A Coulomb centre in an anisotropic trap

(a) A particle in three dimensions has H = p₁² + p₂² + (1/4)p₃² − 2/r + x²/16 + y²/4 + z², with ħ = 1 and momenta p₁, p₂, p₃ along x, y, z. Enclose its lowest energy E₀.
(b) As in (a), with H = p₁² + p₂² + 4p₃² − 2/r + x²/16 + y²/4 + z².

Bounds are rounded outwards (lower ones down, upper ones up). Gaps and percentages come from the rounded numbers as printed.

(a) Split the coefficient of pᵢ² as sᵢ² + tᵢ². Expanding Σ‖(sᵢ∂ᵢ + κxᵢ/r)ψ‖² ≥ 0 gives Σsᵢ²pᵢ² ≥ (κ/r)Σsᵢ(1 − xᵢ²/r²) − κ², and the last sum is at least that of the two smallest sᵢ, so κ can be set to cancel the Coulomb term. The rest of each kinetic term goes to the trap, as t²p² + w²x² ≥ tw.

All of the kinetic energy: s = (1, 1, 1/2) needs κ = 2/(1/2 + 1) = 4/3, so E₀ ≥ −16/9 > −1.78.

One share for all axes: s = (24/25, 24/25, 12/25) leaves t = (7/25, 7/25, 7/50), and needs κ = 2/(12/25 + 24/25) = 25/18, so E₀ ≥ −625/324 + 7/100 + 7/50 + 7/50 = −1279/810 > −1.58.

A radial state sees the averages over the axes, (3/4)(−∇² + V) with V = 7r²/12 − 8/(3r); call the bracket's lowest level ε. Take ψ = (1 + 2r)φ with φ = e^(−5r/2), so that ψ′/φ = −5r − 1/2. Averaging over the normalized φ², ⟨rⁿ⁺¹⟩/⟨rⁿ⟩ = (n + 3)/5, so ⟨1/r⟩ = 5/2, ⟨r⟩ = 3/5, ⟨r²⟩ = 12/25, ⟨r³⟩ = 12/25 and ⟨r⁴⟩ = 72/125. Then
  norm = ⟨4r² + 4r + 1⟩ = 48/25 + 12/5 + 1 = 133/25
  kinetic = ⟨25r² + 5r + 1/4⟩ = 12 + 3 + 1/4 = 61/4
  potential = ⟨7r⁴/3 + 7r³/3 + 7r²/12 − 32r/3 − 32/3 − 8/(3r)⟩ = 168/125 + 28/25 + 7/25 − 32/5 − 32/3 − 20/3 = −7871/375
and ε ≤ (61/4 − 7871/375)/(133/25) = −8609/7980 < −1.07. Hence, from the unrounded value, E₀ ≤ (3/4)ε ≤ −8609/10640 < −0.80.

So −1.58 ≤ E₀ ≤ −0.80, a gap of 40% of the kinetic energy (1.96). Numerically (uncertified) E₀ ≈ −1.191. On the same scale the lower bounds −1.78 and −1.58 miss it by 30% and 20%, and the upper by 20%.

(b) All of the kinetic energy: s = (1, 1, 2) needs κ = 2/(1 + 1) = 1, so E₀ ≥ −1.

One share for all axes: s = (4/5, 4/5, 8/5) leaves t = (3/5, 3/5, 6/5), and needs κ = 2/(4/5 + 4/5) = 5/4, so E₀ ≥ −25/16 + 3/20 + 3/10 + 6/5 = 7/80 > 0.08.

A share for each axis: s = (12/13, 12/13, 10/13) leaves t = (5/13, 5/13, 24/13), and needs κ = 2/(10/13 + 12/13) = 13/11, so E₀ ≥ −169/121 + 5/52 + 5/26 + 24/13 = 4643/6292 > 0.73.

A radial state sees the averages over the axes, 2(−∇² + V) with V = 7r²/32 − 1/r; call the bracket's lowest level ε. The state ψ = e^(−a²r²/2) has ⟨rⁿ⁺²⟩/⟨rⁿ⟩ = (n + 3)/(2a²) and ⟨r⟩ = 2/(√π·a), and kinetic energy 3a²/2. So ⟨−∇² + V⟩ = 3a²/2 + 21/(64a²) − 2a/√π, which has a minimum near a = 0.801, and a = 3/4 gives ε ≤ 27/32 + 7/12 − 3/(2√π) = 137/96 − 3/(2√π) < 0.59. Hence, from the unrounded value, E₀ ≤ 2ε ≤ 137/48 − 3/√π < 1.17.

So 0.73 ≤ E₀ ≤ 1.17, a gap of 21% of the kinetic energy (2.06). Numerically (uncertified) E₀ ≈ 1.026. On the same scale the lower bounds −1.00, 0.08 and 0.73 miss it by 98%, 46% and 14%, and the upper by 7.0%.